# A lower bound for every wave function made of electron pairs in fixed orbitals: 4 electrons in 6 orbitals of dimethylzinc with its C3–H9 bond stretched to 2.65 Å

Dimethylzinc (C₂H₆Zn, SMILES C[Zn]C, with its heavy atoms numbered from the left), with its C3–H9 bond stretched from 1.09 to 2.65 Å. Its heavy atoms lie in the xy plane. Bond lengths in Å: Zn–C3 2.04. We keep 4 electrons in 6 localized RHF/def2-SVP orbitals, and freeze the other 44. Filled in the mean field: 1 = σ(Zn–C3), 2 = σ(C3–H9). Empty: 3 = pz(Zn), 4 = p(Zn), 5 = σ*(C3–H9), 6 = σ*(Zn–C3). Only h_pp and the Coulomb and exchange integrals are kept, as no others matter below.

H = Σ h_pq E_pq + ½ Σ (pq|rs) (E_pq E_rs − δ_qr E_ps), where E_pq = a†_p↑ a_q↑ + a†_p↓ a_q↓. It is defined by these rounded integrals, in millihartree, with h_pq = h_qp and (pq|rs) = (qp|rs) = (rs|pq). Any others are zero.
h11 = −1636, h22 = −1203, h33 = −679, h44 = −682, h55 = −1275, h66 = −719
(11|11) = 571, (11|22) = 272, (11|33) = 282, (11|44) = 281, (11|55) = 389, (11|66) = 427, (22|22) = 387, (22|33) = 163, (22|44) = 176, (22|55) = 381, (22|66) = 226, (33|33) = 340, (33|44) = 298, (33|55) = 191, (33|66) = 280, (44|44) = 335, (44|55) = 201, (44|66) = 278, (55|55) = 470, (55|66) = 308, (66|66) = 360
(12|12) = 16, (13|13) = 15, (14|14) = 15, (15|15) = 31, (16|16) = 88, (23|23) = 1, (24|24) = 11, (25|25) = 151, (26|26) = 6, (34|34) = 20, (35|35) = 1, (36|36) = 24, (45|45) = 10, (46|46) = 23, (56|56) = 13

Proved bounds are rounded outwards, the gaps between them come from the printed numbers, and a number after “at most” is rounded up. Means, estimates and other approximate numbers below are rounded one at a time, so a list of them can miss its exact total in the last digit, and one that shows as zero may just be small.

Let E be the lowest energy of 4 electrons among states in which each of these orbitals is either empty or doubly occupied (seniority zero). They include perfect pairing, the antisymmetrized geminal power and pair coupled cluster in these orbitals, so a lower bound on E limits the expectation value of H in any of those wave functions.

## Pairs as hard-core bosons

Let b_p = a_p↓ a_p↑ and N_p = b_p†b_p, which is 0 or 1. The b of different orbitals commute, and b_p b_p† = 1 − N_p. On these states
H = Σ_p (2 h_pp + (pp|pp)) N_p + Σ_{p<q} (4 (pp|qq) − 2 K_pq) N_p N_q + Σ_{p<q} K_pq (b_p†b_q + b_q†b_p),
with K_pq = (pq|pq). Count departures from the mean-field state Φ by x_i = 1 − N_i for its filled orbitals and x_a = N_a for its empty ones. Then the first two sums are
D = −3664 + 1645 x1 + 963 x2 + 730 x3 + 747 x4 + 636 x5 + 1346 x6 + 1056 x1x2 − 1098 x1x3 − 1094 x1x4 − 1494 x1x5 − 1532 x1x6 − 650 x2x3 − 682 x2x4 − 1222 x2x5 − 892 x2x6 + 1152 x3x4 + 762 x3x5 + 1072 x3x6 + 784 x4x5 + 1066 x4x6 + 1206 x5x6

## A trial state

Moving a pair from i to a raises D by some Δ. If that were the only excitation, it would have the amplitude −t, with t = K/(Δ/2 + √(Δ²/4 + K²)), and would lower the energy by K t. These are the main ones.

| i → a | K | Δ | t | K t |
| --- | --- | --- | --- | --- |
| 1 → 3 | 15 | 1277 | 0.012 | 0.2 |
| 1 → 4 | 15 | 1298 | 0.012 | 0.2 |
| 1 → 5 | 31 | 787 | 0.039 | 1.2 |
| 1 → 6 | 88 | 1459 | 0.060 | 5.3 |
| 2 → 3 | 1 | 1043 | 0.001 | 0.0 |
| 2 → 4 | 11 | 1028 | 0.011 | 0.1 |
| 2 → 5 | 151 | 377 | 0.351 | 53.0 |
| 2 → 6 | 6 | 1417 | 0.004 | 0.0 |

Tuning the amplitudes numerically for the lowest energy gives
ψ = exp(−0.01 b3†b1 − 0.01 b4†b1 − 0.03 b5†b1 − 0.06 b6†b1 − 0.01 b4†b2 − 0.35 b5†b2) Φ.
Summing exactly over its 12 configurations gives ⟨x⟩ ≈ (0.005, 0.109, 0.000, 0.000, 0.110, 0.004). D has the mean −3616.74 and the hops −106.57, both rounded up, so E ≤ −3723.3.

## A nearly linear bound on D

The squares will need a positive multiple of each x, so first get rid of most of D's products. They are large, but they are nearly those of the square of the total charge. With y_i = −x_i and y_a = x_a, the sum Σ y is zero, so we may subtract (Σ λ_p y_p)(Σ y). That takes λ_p + λ_q from the coefficient of each y_p y_q, and λ_p from that of x_p, as x² = x. If every y_p y_q had the same coefficient, taking each λ to be half of it would remove them all. In general we tune the λ numerically for the best final bound, together with the bounds on the products that remain. That tuning allows the square of any combination of the b, or of the b†, and not only the simpler squares in the next section. Tuning the λ, with general squares and nothing rounded, reaches a lower bound of about −3724.0 (computed, not proved). With
λ = (752, 304, 346, 342, 618, 588),
D = −3664 + 893 x1 + 659 x2 + 384 x3 + 405 x4 + 18 x5 + 758 x6 − 124 x1x5 − 192 x1x6 − 36 x2x4 − 300 x2x5 + 464 x3x4 − 202 x3x5 + 138 x3x6 − 176 x4x5 + 136 x4x6
Drop the positive products. Bound each negative one by its own x, using x_p (1 − x_q) ≥ 0:
−124 x1x5 ≥ −124 x1, −192 x1x6 ≥ −192 x6, −36 x2x4 ≥ −36 x4, −300 x2x5 ≥ −300 x2, −202 x3x5 ≥ −202 x3, −176 x4x5 ≥ −176 x4
That leaves
D ≥ −3664 + 769 x1 + 359 x2 + 182 x3 + 193 x4 + 18 x5 + 566 x6

## Squares that vanish to first order

To first order in its amplitudes, a state like ψ is annihilated by B_i = b_i† + Σ_a t_ia b_a† and by B_a = b_a + Σ_i t_ia b_i. Subtract Σ z_p B_p†B_p from H. That removes the hop between i and a exactly if t_ia = K_ia/(z_i + z_a). The squares of the B also contain z_p x_p + r_p (1 − x_p), where r_p = Σ_q z_q t_pq², which we round up, and the r are what lowers the bound. A hop c between two filled or two empty orbitals becomes a square when |c| (x_p + x_q) is added, so that is taken from the x too. The z should be as large as all this allows. Subtracting μ Σ y trades the filled orbitals' coefficients against the empty ones'. The numerically tuned value μ = −173 leaves room for
z = (586, 201, 311, 315, 200, 685)
B1 = b1† + (15/897) b3† + (15/901) b4† + (31/786) b5† + (88/1271) b6†
B2 = b2† + (1/512) b3† + (11/516) b4† + (151/401) b5† + (6/886) b6†
B3 = b3 + (15/897) b1 + (1/512) b2
B4 = b4 + (15/901) b1 + (11/516) b2
B5 = b5 + (31/786) b1 + (151/401) b2
B6 = b6 + (88/1271) b1 + (6/886) b2

The squares' cross terms also change the hops between two filled or two empty orbitals, to c = K_pq − Σ_s z_s t_ps t_qs. The table below adds up their unrounded sizes for each orbital, and rounds up. The c are about
12.6 for 1–2, 19.8 for 3–4, 0.5 for 3–5, 23.3 for 3–6, 8.0 for 4–5, 22.3 for 4–6, 10.9 for 5–6

| orbital | coefficient of x, with μ | z | r | sizes of its leftover hops | what is left |
| --- | --- | --- | --- | --- | --- |
| 1 | 596 | 586 | 3.77 | 12.6 | 1.17 |
| 2 | 186 | 201 | 28.54 | 12.6 | 0.94 |
| 3 | 355 | 311 | 0.17 | 43.7 | 0.47 |
| 4 | 366 | 315 | 0.26 | 50.2 | 1.06 |
| 5 | 191 | 200 | 29.42 | 19.4 | 1.02 |
| 6 | 739 | 685 | 2.82 | 56.6 | 0.22 |

No leftover is negative. Hence E ≥ −3664 − 3.77 − 28.54 − 0.17 − 0.26 − 29.42 − 2.82 = −3728.98.

The lower bound is at most 5.7 below the upper bound. Evaluating each nonnegative part in ψ shows where that slack lies.

| part | slack |
| --- | --- |
| the squares for the filled orbitals | 0.3 |
| the squares for the empty orbitals | 0.4 |
| the squares for the leftover hops | 4.2 |
| the products that were dropped or bounded | 0.5 |
| the leftover terms in x, and rounding | 0.3 |

## Putting the other hops to work

A hop K between two filled or two empty orbitals was paid for by the plain square of b_p + b_q or its adjoint, which doesn't vanish on ψ. Use the square of B_p + B_q instead. It pays for part of the main hops as well, and should win back up to about K Σ_s (t_ps + t_qs)².

| hop | K | estimated gain |
| --- | --- | --- |
| 1–2 | 16 | 2.9 |
| 3–4 | 20 | 0.0 |
| 3–5 | 1 | 0.1 |
| 3–6 | 24 | 0.2 |
| 4–5 | 10 | 1.6 |
| 4–6 | 23 | 0.2 |
| 5–6 | 13 | 2.1 |

Do this for 1–2, 3–5, 3–6, 4–5, 4–6 and 5–6, and skip any hop whose estimate is under 5% of the largest. So subtract Σ Z_pq B_p†B_q, where the matrix Z has z on its diagonal and these K off it, and is positive definite. The amplitudes must now solve Σ_j Z_ij t_ja + Σ_b t_ib Z_ba = K_ia, and r_p = Σ t_pq Z_qs t_sp. With μ = −170, take
z = (599, 212, 330, 341, 211, 735)
B1 = b1† + 0.0144 b3† + 0.0138 b4† + 0.03 b5† + 0.0652 b6†
B2 = b2† + 0.0008 b3† + 0.0131 b4† + 0.3555 b5†
B3 = b3 + 0.0144 b1 + 0.0008 b2
B4 = b4 + 0.0138 b1 + 0.0131 b2
B5 = b5 + 0.03 b1 + 0.3555 b2
B6 = b6 + 0.0652 b1

The squares' cross terms also change the hops between two filled or two empty orbitals, to c = K_pq − Z_pq − Σ t_ps Z_su t_uq. The table below adds up their unrounded sizes for each orbital, and rounds up. The c are about
−2.7 for 1–2, 19.9 for 3–4, −0.4 for 3–5, −0.6 for 3–6, −1.3 for 4–5, −0.6 for 4–6, −1.5 for 5–6

| orbital | coefficient of x, with μ | z | r | sizes of its leftover hops | what is left |
| --- | --- | --- | --- | --- | --- |
| 1 | 599 | 599 | 3.6 | 2.7 | 0.9 |
| 2 | 189 | 212 | 26.82 | 2.7 | 1.12 |
| 3 | 352 | 330 | 0.13 | 20.9 | 1.23 |
| 4 | 363 | 341 | 0.16 | 21.8 | 0.36 |
| 5 | 188 | 211 | 27.68 | 3.3 | 1.38 |
| 6 | 736 | 735 | 2.55 | 2.7 | 0.85 |

No leftover is negative. Rounding the amplitudes leaves hops between filled and empty orbitals whose sizes add up to at most 0.15. Hence E ≥ −3664 − 3.6 − 26.82 − 0.13 − 0.16 − 27.68 − 2.55 − 0.15 = −3725.09.

The lower bound is at most 1.8 below the upper bound. Evaluating each nonnegative part in ψ shows where that slack lies.

| part | slack |
| --- | --- |
| the squares for the filled orbitals | 0.1 |
| the squares for the empty orbitals | 0.1 |
| the squares for the leftover hops | 0.6 |
| the products that were dropped or bounded | 0.5 |
| the leftover terms in x, and rounding | 0.5 |

## Testing a natural-orbital functional

Piris's functional PNOF7 prescribes the means of x_p x_q and b_p†b_q directly, without a wave function. Pair the orbitals as 1–6 and 2–5, and let φ_p = √(⟨x_p⟩(1 − ⟨x_p⟩)). The two orbitals of a pair are excited together, with ⟨b_i†b_a⟩ = −φ_i. Orbitals of different pairs are excited independently, and yet have ⟨b_p†b_q⟩ = −φ_p φ_q. With ⟨x⟩ = 0.006 and 0.115 for the pairs, which is near its minimum, and 0 for any other orbital, its energy is about −3725.2. That is very close to the proved bound, so we draw no conclusion from it.

## Result

So, rounding outwards, −3725.1 ≤ E ≤ −3723.3 is proved for this Hamiltonian. The window is 1.8 millihartree wide, against the 59.3 by which the upper bound lies below the mean-field determinant. Diagonalizing in floating point gives E ≈ −3723.3, which isn't part of the proof.

# The same method for 4 electrons in 5 orbitals of propargyl alcohol with its C1–C2 bond stretched to 2.40 Å

Propargyl alcohol (C₃H₄O, SMILES C#CCO, with its heavy atoms numbered from the left), with its C1–C2 bond stretched from 1.20 to 2.40 Å. Bond lengths in Å: C1–H5 1.05. We keep 4 electrons in 5 localized RHF/6-31G orbitals, and freeze the other 26. Filled in the mean field: 1 = σ(C1–H5), 2 = π(C1–C2). Empty: 3 = π*(C1–C2), 4 = p(C1), 5 = σ*(C1–H5).

H = Σ h_pq E_pq + ½ Σ (pq|rs) (E_pq E_rs − δ_qr E_ps), where E_pq = a†_p↑ a_q↑ + a†_p↓ a_q↓. It is defined by these rounded integrals, in millihartree, with h_pq = h_qp and (pq|rs) = (qp|rs) = (rs|pq). Any others are zero.
h11 = −2055, h22 = −1201, h33 = −1183, h44 = −1528, h55 = −1090, h12 = −1, h13 = −2, h15 = −107, h23 = −281, h25 = 2, h35 = 7, h45 = 1
(11|11) = 712, (11|22) = 309, (11|33) = 331, (11|44) = 498, (11|55) = 646, (22|22) = 355, (22|33) = 381, (22|44) = 350, (22|55) = 314, (33|33) = 419, (33|44) = 374, (33|55) = 337, (44|44) = 610, (44|55) = 496, (55|55) = 637
(12|12) = 16, (13|13) = 20, (14|14) = 38, (15|15) = 160, (23|23) = 168, (24|24) = 14, (25|25) = 10, (34|34) = 15, (35|35) = 14, (45|45) = 27
(11|13) = 2, (11|15) = −3, (11|23) = 150, (11|25) = −2, (22|15) = 60, (22|23) = −2, (22|35) = 1, (33|15) = 72, (33|23) = −9, (33|35) = 1, (44|13) = 1, (44|15) = 118, (44|23) = 153, (44|35) = 1, (55|13) = 1, (55|15) = −4, (55|23) = 142, (55|25) = −1, (55|35) = 1
(12|13) = 18, (12|15) = −1, (12|23) = −1, (12|25) = 10, (12|35) = 12, (13|15) = −1, (13|25) = 12, (13|35) = 14, (14|45) = 28, (15|23) = 40, (24|34) = 14, (25|35) = 11

Let E be the lowest energy of 4 electrons among states in which each of these orbitals is either empty or doubly occupied (seniority zero).

## Pairs as hard-core bosons

On these states
H = Σ_p (2 h_pp + (pp|pp)) N_p + Σ_{p<q} (4 (pp|qq) − 2 K_pq) N_p N_q + Σ_{p<q} K_pq (b_p†b_q + b_q†b_p),
with K_pq = (pq|pq). Count departures from the mean-field state Φ by x_i = 1 − N_i for its filled orbitals and x_a = N_a for its empty ones. Then the first two sums are
D = −4241 + 2194 x1 + 843 x2 + 525 x3 + 842 x4 + 1957 x5 + 1204 x1x2 − 1284 x1x3 − 1916 x1x4 − 2264 x1x5 − 1188 x2x3 − 1372 x2x4 − 1236 x2x5 + 1466 x3x4 + 1320 x3x5 + 1930 x4x5

## A trial state

| i → a | K | Δ | t | K t |
| --- | --- | --- | --- | --- |
| 1 → 3 | 20 | 1435 | 0.014 | 0.3 |
| 1 → 4 | 38 | 1120 | 0.034 | 1.3 |
| 1 → 5 | 160 | 1887 | 0.0842 | 13.5 |
| 2 → 3 | 168 | 180 | 0.599 | 100.6 |
| 2 → 4 | 14 | 313 | 0.045 | 0.6 |
| 2 → 5 | 10 | 1564 | 0.006 | 0.1 |

Tuning the amplitudes numerically for the lowest energy gives
ψ = exp(−0.01 b3†b1 − 0.03 b4†b1 − 0.08 b5†b1 − 0.6 b3†b2 − 0.01 b4†b2) Φ.
Summing exactly over its 9 configurations gives ⟨x⟩ ≈ (0.007, 0.265, 0.265, 0.001, 0.006). D has the mean −4180.229 and the hops −175.975, both rounded up, so E ≤ −4356.2.

## A nearly linear bound on D

With y_i = −x_i and y_a = x_a, the sum Σ y is zero, so we may subtract (Σ λ_p y_p)(Σ y). Tuning the λ, with general squares and nothing rounded, reaches a lower bound of about −4356.3 (computed, not proved). With
λ = (865, 339, 423, 1033, 897),
D = −4241 + 1329 x1 + 504 x2 + 102 x3 − 191 x4 + 1060 x5 + 4 x1x3 − 18 x1x4 − 502 x1x5 − 426 x2x3 + 10 x3x4
Keep each positive product k_ia x_i x_a whose filled and empty orbitals are joined by a hop, and drop the other positive products. Bound each negative one by its own x, using x_p (1 − x_q) ≥ 0:
−18 x1x4 ≥ −18 x4, −502 x1x5 ≥ −502 x5, −426 x2x3 ≥ −426 x3
That leaves
D ≥ −4241 + 1329 x1 + 504 x2 − 324 x3 − 209 x4 + 558 x5 + 4 x1x3

## Squares that vanish to first order

Subtract Σ z_p B_p†B_p from H. Subtract the square of b_i†b_a + t_ia too, with the weight k_ia, which uses up a kept product and costs k_ia t_ia². That removes the hop between i and a exactly if t_ia = K_ia/(z_i + z_a + k_ia). The numerically tuned value μ = −263 leaves room for
z = (1056, 235, 22, 25, 794)
B1 = b1† + (20/1082) b3† + (38/1081) b4† + (160/1850) b5†
B2 = b2† + (168/257) b3† + (14/260) b4† + (10/1029) b5†
B3 = b3 + (20/1082) b1 + (168/257) b2
B4 = b4 + (38/1081) b1 + (14/260) b2
B5 = b5 + (160/1850) b1 + (10/1029) b2

The squares' cross terms also change the hops between two filled or two empty orbitals, to c = K_pq − Σ_s z_s t_ps t_qs. The table below adds up their unrounded sizes for each orbital, and rounds up. The c are about
15.0 for 1–2, 6.0 for 3–4, 10.8 for 3–5, 23.7 for 4–5

| orbital | coefficient of x, with μ | z | r | sizes of its leftover hops | what is left |
| --- | --- | --- | --- | --- | --- |
| 1 | 1066 | 1056 | 5.98 | 15.1 | 0.88 |
| 2 | 241 | 235 | 9.55 | 15.1 | 0.45 |
| 3 | −61 | 22 | 100.79 | 16.9 | 0.89 |
| 4 | 54 | 25 | 1.99 | 29.8 | 1.19 |
| 5 | 821 | 794 | 7.93 | 34.5 | 0.43 |

No leftover is negative. The terms k t² add up to at most 0.01. Hence E ≥ −4241 − 5.98 − 9.55 − 100.79 − 1.99 − 7.93 − 0.01 = −4367.25.

The lower bound is at most 11.1 below the upper bound.

| part | slack |
| --- | --- |
| the squares for the filled orbitals | 1.3 |
| the squares for the empty orbitals | 0.2 |
| the squares for the leftover hops | 9.1 |
| the squares of the b_i†b_a + t | 0.0 |
| the products that were dropped or bounded | 0.0 |
| the leftover terms in x, and rounding | 0.4 |
| rounding of the total and of the rows above | 0.1 |

## Putting the other hops to work

A hop K between two filled or two empty orbitals was paid for by the plain square of b_p + b_q or its adjoint, which doesn't vanish on ψ. Use the square of B_p + B_q instead.

| hop | K | estimated gain |
| --- | --- | --- |
| 1–2 | 16 | 7.5 |
| 3–4 | 15 | 7.6 |
| 3–5 | 14 | 6.3 |
| 4–5 | 27 | 0.5 |

Do this for 1–2, 3–4, 3–5 and 4–5. So subtract Σ Z_pq B_p†B_q, where the matrix Z has z on its diagonal and these K off it, and is positive definite. The amplitudes must now solve Σ_j Z_ij t_ja + Σ_b t_ib Z_ba + k_ia t_ia = K_ia, and r_p = Σ t_pq Z_qs t_sp. With μ = −414, take
z = (920, 138, 137, 201, 974)
B1 = b1† + 0.0081 b3† + 0.0316 b4† + 0.084 b5†
B2 = b2† + 0.6097 b3† + 0.0128 b4† − 0.0002 b5†
B3 = b3 + 0.0081 b1 + 0.6097 b2
B4 = b4 + 0.0316 b1 + 0.0128 b2
B5 = b5 + 0.084 b1 − 0.0002 b2

The squares' cross terms also change the hops between two filled or two empty orbitals, to c = K_pq − Z_pq − Σ t_ps Z_su t_uq. The table below adds up their unrounded sizes for each orbital, and rounds up. The c are about
−1.8 for 1–2, −1.6 for 3–4, −1.4 for 3–5, −2.5 for 4–5

| orbital | coefficient of x, with μ | z | r | sizes of its leftover hops | what is left |
| --- | --- | --- | --- | --- | --- |
| 1 | 915 | 920 | 7.26 | 1.8 | 0.46 |
| 2 | 90 | 138 | 51.2 | 1.8 | 1.4 |
| 3 | 90 | 137 | 51.52 | 3.1 | 1.42 |
| 4 | 205 | 201 | 0.96 | 4.1 | 0.86 |
| 5 | 972 | 974 | 6.5 | 3.9 | 0.6 |

No leftover is negative. Rounding the amplitudes leaves hops between filled and empty orbitals whose sizes add up to at most 0.11. The terms k t² add up to at most 0.01. Hence E ≥ −4241 − 7.26 − 51.2 − 51.52 − 0.96 − 6.5 − 0.11 − 0.01 = −4358.56.

The lower bound is at most 2.4 below the upper bound.

| part | slack |
| --- | --- |
| the squares for the filled orbitals | 0.1 |
| the squares for the empty orbitals | 0.0 |
| the squares for the leftover hops | 1.3 |
| the squares of the b_i†b_a + t | 0.0 |
| the products that were dropped or bounded | 0.0 |
| the leftover terms in x, and rounding | 0.9 |
| rounding of the total and of the rows above | 0.1 |

## Testing a natural-orbital functional

Piris's functional PNOF7 prescribes the means of x_p x_q and b_p†b_q directly, without a wave function. Pair the orbitals as 1–5 and 2–3, and let φ_p = √(⟨x_p⟩(1 − ⟨x_p⟩)). With ⟨x⟩ = 0.009 and 0.27 for the pairs, which is near its minimum, and 0 for any other orbital, its energy is about −4359.8. That is below the bound, so no paired state has these means, and some part of the proof must be negative for them.

| part | value for PNOF7 |
| --- | --- |
| the squares for the filled orbitals | −1.9 |
| the squares for the empty orbitals | −1.9 |
| the squares for the leftover hops | 1.6 |
| the squares of the b_i†b_a + t | 0.0 |
| the products that were dropped or bounded | 0.0 |
| the leftover terms in x, and rounding | 0.9 |
| rounding of the total and of the rows above | 0.1 |

## Is the true ground state paired?

Now allow any state, and let E′ be the lowest energy of all. Diagonalizing numerically gives E′ ≈ −4357.93. That is above the proved lower bound on E, so that bound can't settle the question.

## Result

So, rounding outwards, −4358.6 ≤ E ≤ −4356.2 is proved for this Hamiltonian. The window is 2.4 millihartree wide, against the 115.2 by which the upper bound lies below the mean-field determinant. Diagonalizing in floating point gives E ≈ −4356.3, which isn't part of the proof.

# The same method for 4 electrons in 5 orbitals of propargyl alcohol with its C1–C2 bond stretched to 2.90 Å

Propargyl alcohol (C₃H₄O, SMILES C#CCO, with its heavy atoms numbered from the left), with its C1–C2 bond stretched from 1.20 to 2.90 Å. Bond lengths in Å: C1–H5 1.05. We keep 4 electrons in 5 localized RHF/6-31G orbitals, and freeze the other 26. Filled in the mean field: 1 = σ(C1–H5), 2 = π(C1–C2). Empty: 3 = π*(C1–C2), 4 = p(C1), 5 = σ*(C1–H5).

H = Σ h_pq E_pq + ½ Σ (pq|rs) (E_pq E_rs − δ_qr E_ps), where E_pq = a†_p↑ a_q↑ + a†_p↓ a_q↓. It is defined by these rounded integrals, in millihartree, with h_pq = h_qp and (pq|rs) = (qp|rs) = (rs|pq). Any others are zero.
h11 = −2054, h22 = −1144, h33 = −1138, h44 = −1503, h55 = −1082, h12 = −1, h13 = −1, h15 = −101, h23 = −304, h25 = 1, h35 = 4, h45 = 1
(11|11) = 715, (11|22) = 300, (11|33) = 317, (11|44) = 500, (11|55) = 647, (22|22) = 339, (22|33) = 363, (22|44) = 334, (22|55) = 300, (33|33) = 397, (33|44) = 354, (33|55) = 317, (44|44) = 609, (44|55) = 492, (55|55) = 635
(12|12) = 18, (13|13) = 20, (14|14) = 41, (15|15) = 160, (23|23) = 182, (24|24) = 14, (25|25) = 11, (34|34) = 15, (35|35) = 14, (45|45) = 27
(11|13) = 1, (11|15) = −2, (11|23) = 162, (11|25) = −1, (22|15) = 57, (22|23) = −1, (33|15) = 67, (33|23) = −11, (44|15) = 117, (44|23) = 168, (55|13) = 1, (55|15) = −10, (55|23) = 153, (55|25) = −1
(12|13) = 19, (12|25) = 11, (12|35) = 13, (13|25) = 12, (13|35) = 14, (14|45) = 29, (15|23) = 42, (24|34) = 14, (25|35) = 12

Let E be the lowest energy of 4 electrons among states in which each of these orbitals is either empty or doubly occupied (seniority zero).

## Pairs as hard-core bosons

On these states
H = Σ_p (2 h_pp + (pp|pp)) N_p + Σ_{p<q} (4 (pp|qq) − 2 K_pq) N_p N_q + Σ_{p<q} K_pq (b_p†b_q + b_q†b_p),
with K_pq = (pq|pq). Count departures from the mean-field state Φ by x_i = 1 − N_i for its filled orbitals and x_a = N_a for its empty ones. Then the first two sums are
D = −4178 + 2229 x1 + 785 x2 + 437 x3 + 829 x4 + 1917 x5 + 1164 x1x2 − 1228 x1x3 − 1918 x1x4 − 2268 x1x5 − 1088 x2x3 − 1308 x2x4 − 1178 x2x5 + 1386 x3x4 + 1240 x3x5 + 1914 x4x5

## A trial state

| i → a | K | Δ | t | K t |
| --- | --- | --- | --- | --- |
| 1 → 3 | 20 | 1438 | 0.014 | 0.3 |
| 1 → 4 | 41 | 1140 | 0.036 | 1.5 |
| 1 → 5 | 160 | 1878 | 0.0846 | 13.5 |
| 2 → 3 | 182 | 134 | 0.697 | 126.9 |
| 2 → 4 | 14 | 306 | 0.046 | 0.6 |
| 2 → 5 | 11 | 1524 | 0.007 | 0.1 |

Tuning the amplitudes numerically for the lowest energy gives
ψ = exp(−0.03 b4†b1 − 0.08 b5†b1 − 0.7 b3†b2 − 0.01 b4†b2) Φ.
Summing exactly over its 8 configurations gives ⟨x⟩ ≈ (0.007, 0.329, 0.329, 0.001, 0.006). D has the mean −4120.96 and the hops −198.76, both rounded up, so E ≤ −4319.7.

## A nearly linear bound on D

With y_i = −x_i and y_a = x_a, the sum Σ y is zero, so we may subtract (Σ λ_p y_p)(Σ y). Tuning the λ, with general squares and nothing rounded, reaches a lower bound of about −4319.9 (computed, not proved). With
λ = (879, 285, 349, 1023, 891),
D = −4178 + 1350 x1 + 500 x2 + 88 x3 − 194 x4 + 1026 x5 − 16 x1x4 − 498 x1x5 − 454 x2x3 − 2 x2x5 + 14 x3x4
Drop the positive products. Bound each negative one by its own x, using x_p (1 − x_q) ≥ 0:
−16 x1x4 ≥ −16 x4, −498 x1x5 ≥ −498 x5, −454 x2x3 ≥ −454 x3, −2 x2x5 ≥ −2 x5
That leaves
D ≥ −4178 + 1350 x1 + 500 x2 − 366 x3 − 210 x4 + 526 x5

## Squares that vanish to first order

Subtract Σ z_p B_p†B_p from H. That removes the hop between i and a exactly if t_ia = K_ia/(z_i + z_a). The numerically tuned value μ = −316 leaves room for
z = (1023, 193, 44, 77, 815)
B1 = b1† + (20/1067) b3† + (41/1100) b4† + (160/1838) b5†
B2 = b2† + (182/237) b3† + (14/270) b4† + (11/1008) b5†
B3 = b3 + (20/1067) b1 + (182/237) b2
B4 = b4 + (41/1100) b1 + (14/270) b2
B5 = b5 + (160/1838) b1 + (11/1008) b2

The squares' cross terms also change the hops between two filled or two empty orbitals, to c = K_pq − Σ_s z_s t_ps t_qs. The table below adds up their unrounded sizes for each orbital, and rounds up. The c are about
16.4 for 1–2, 6.6 for 3–4, 10.7 for 3–5, 23.6 for 4–5

| orbital | coefficient of x, with μ | z | r | sizes of its leftover hops | what is left |
| --- | --- | --- | --- | --- | --- |
| 1 | 1034 | 1023 | 6.3 | 16.5 | 0.8 |
| 2 | 184 | 193 | 26.26 | 16.5 | 0.76 |
| 3 | −50 | 44 | 114.18 | 17.4 | 2.78 |
| 4 | 106 | 77 | 1.95 | 30.2 | 0.75 |
| 5 | 842 | 815 | 7.78 | 34.3 | 0.48 |

No leftover is negative. Hence E ≥ −4178 − 6.3 − 26.26 − 114.18 − 1.95 − 7.78 = −4334.47.

The lower bound is at most 14.8 below the upper bound.

| part | slack |
| --- | --- |
| the squares for the filled orbitals | 1.5 |
| the squares for the empty orbitals | 0.4 |
| the squares for the leftover hops | 11.6 |
| the products that were dropped or bounded | 0.0 |
| the leftover terms in x, and rounding | 1.2 |
| rounding of the total and of the rows above | 0.1 |

## Putting the other hops to work

A hop K between two filled or two empty orbitals was paid for by the plain square of b_p + b_q or its adjoint, which doesn't vanish on ψ. Use the square of B_p + B_q instead.

| hop | K | estimated gain |
| --- | --- | --- |
| 1–2 | 18 | 11.5 |
| 3–4 | 15 | 10.1 |
| 3–5 | 14 | 8.6 |
| 4–5 | 27 | 0.5 |

Do this for 1–2, 3–4 and 3–5, and skip any hop whose estimate is under 5% of the largest. So subtract Σ Z_pq B_p†B_q, where the matrix Z has z on its diagonal and these K off it, and is positive definite. The amplitudes must now solve Σ_j Z_ij t_ja + Σ_b t_ib Z_ba = K_ia, and r_p = Σ t_pq Z_qs t_sp. With μ = −433, take
z = (922, 129, 128, 198, 939)
B1 = b1† + 0.0053 b3† + 0.0364 b4† + 0.0859 b5†
B2 = b2† + 0.7073 b3† + 0.0084 b4† − 0.0004 b5†
B3 = b3 + 0.0053 b1 + 0.7073 b2
B4 = b4 + 0.0364 b1 + 0.0084 b2
B5 = b5 + 0.0859 b1 − 0.0004 b2

The squares' cross terms also change the hops between two filled or two empty orbitals, to c = K_pq − Z_pq − Σ t_ps Z_su t_uq. The table below adds up their unrounded sizes for each orbital, and rounds up. The c are about
−1.7 for 1–2, −1.4 for 3–4, −1.5 for 3–5, 24.1 for 4–5

| orbital | coefficient of x, with μ | z | r | sizes of its leftover hops | what is left |
| --- | --- | --- | --- | --- | --- |
| 1 | 917 | 922 | 7.22 | 1.8 | 0.42 |
| 2 | 67 | 129 | 64.22 | 1.8 | 0.42 |
| 3 | 67 | 128 | 64.7 | 2.9 | 0.8 |
| 4 | 223 | 198 | 1.25 | 25.6 | 0.65 |
| 5 | 959 | 939 | 6.81 | 25.6 | 1.21 |

No leftover is negative. Rounding the amplitudes leaves hops between filled and empty orbitals whose sizes add up to at most 0.17. Hence E ≥ −4178 − 7.22 − 64.22 − 64.7 − 1.25 − 6.81 − 0.17 = −4322.37.

The lower bound is at most 2.7 below the upper bound.

| part | slack |
| --- | --- |
| the squares for the filled orbitals | 0.1 |
| the squares for the empty orbitals | 0.1 |
| the squares for the leftover hops | 1.8 |
| the products that were dropped or bounded | 0.0 |
| the leftover terms in x, and rounding | 0.6 |
| rounding of the total and of the rows above | 0.1 |

## Testing a natural-orbital functional

Piris's functional PNOF7 prescribes the means of x_p x_q and b_p†b_q directly, without a wave function. Pair the orbitals as 1–5 and 2–3, and let φ_p = √(⟨x_p⟩(1 − ⟨x_p⟩)). With ⟨x⟩ = 0.01 and 0.332 for the pairs, which is near its minimum, and 0 for any other orbital, its energy is about −4323.9. That is below the bound, so no paired state has these means, and some part of the proof must be negative for them.

| part | value for PNOF7 |
| --- | --- |
| the squares for the filled orbitals | −2.2 |
| the squares for the empty orbitals | −2.1 |
| the squares for the leftover hops | 2.1 |
| the products that were dropped or bounded | 0.0 |
| the leftover terms in x, and rounding | 0.6 |
| rounding of the total and of the rows above | 0.1 |

## Is the true ground state paired?

Now allow any state, and let E′ be the lowest energy of all. Diagonalizing numerically gives E′ ≈ −4325.09. That is below the lower bound on E, which suggests that the answer is no, but isn't a proof.

H is small enough to diagonalize numerically, so we use the ground state and its energy to choose a short trial state, allowing up to six configurations and 20 determinants in all. For an upper bound, mix these configurations, where |2↑0↑0⟩ means a†_1↑ a†_1↓ a†_2↑ a†_4↑ acting on the vacuum, and so on:
φ1 = |2↑0↑0⟩
φ2 = |20↑↑0⟩
φ3 = |0↑0↑2⟩
φ4 = |00↑↑2⟩
φ5 = |↑↑0↑↓⟩ − |↑↑0↓↑⟩
φ6 = |↑0↑↑↓⟩ − |↑0↑↓↑⟩
The determinant |2↑0↑0⟩ has the energy −2·2054 − 1144 − 1503 + 715 + 2·300 + 2·500 + 334 − 18 − 41 − 14 = −4179. By the Slater–Condon rules, the lower triangle of ⟨φi|H + 4179|φj⟩ is
φ1: 0
φ2: 155, 57
φ3: 160, 0, 1869
φ4: 0, 160, 144, 1925
φ5: 100, 42, −6, 30, 1730
φ6: 42, 110, 29, 1, 294, 1842
Take ψ′ = 50 φ1 − 42 φ2 − 4 φ3 + 4 φ4 − 2 φ5 + φ6. Then ⟨ψ′|H + 4179|ψ′⟩ = −623314 and ⟨ψ′|ψ′⟩ = 4306, so E′ ≤ −4179 − 623314/4306 ≤ −4323.7.

That is below the bound on E, so every paired wave function in these orbitals misses the true energy by at least 1.3.

## Result

So, rounding outwards, −4322.4 ≤ E ≤ −4319.7 is proved for this Hamiltonian. The window is 2.7 millihartree wide, against the 141.7 by which the upper bound lies below the mean-field determinant. Diagonalizing in floating point gives E ≈ −4319.8, which isn't part of the proof.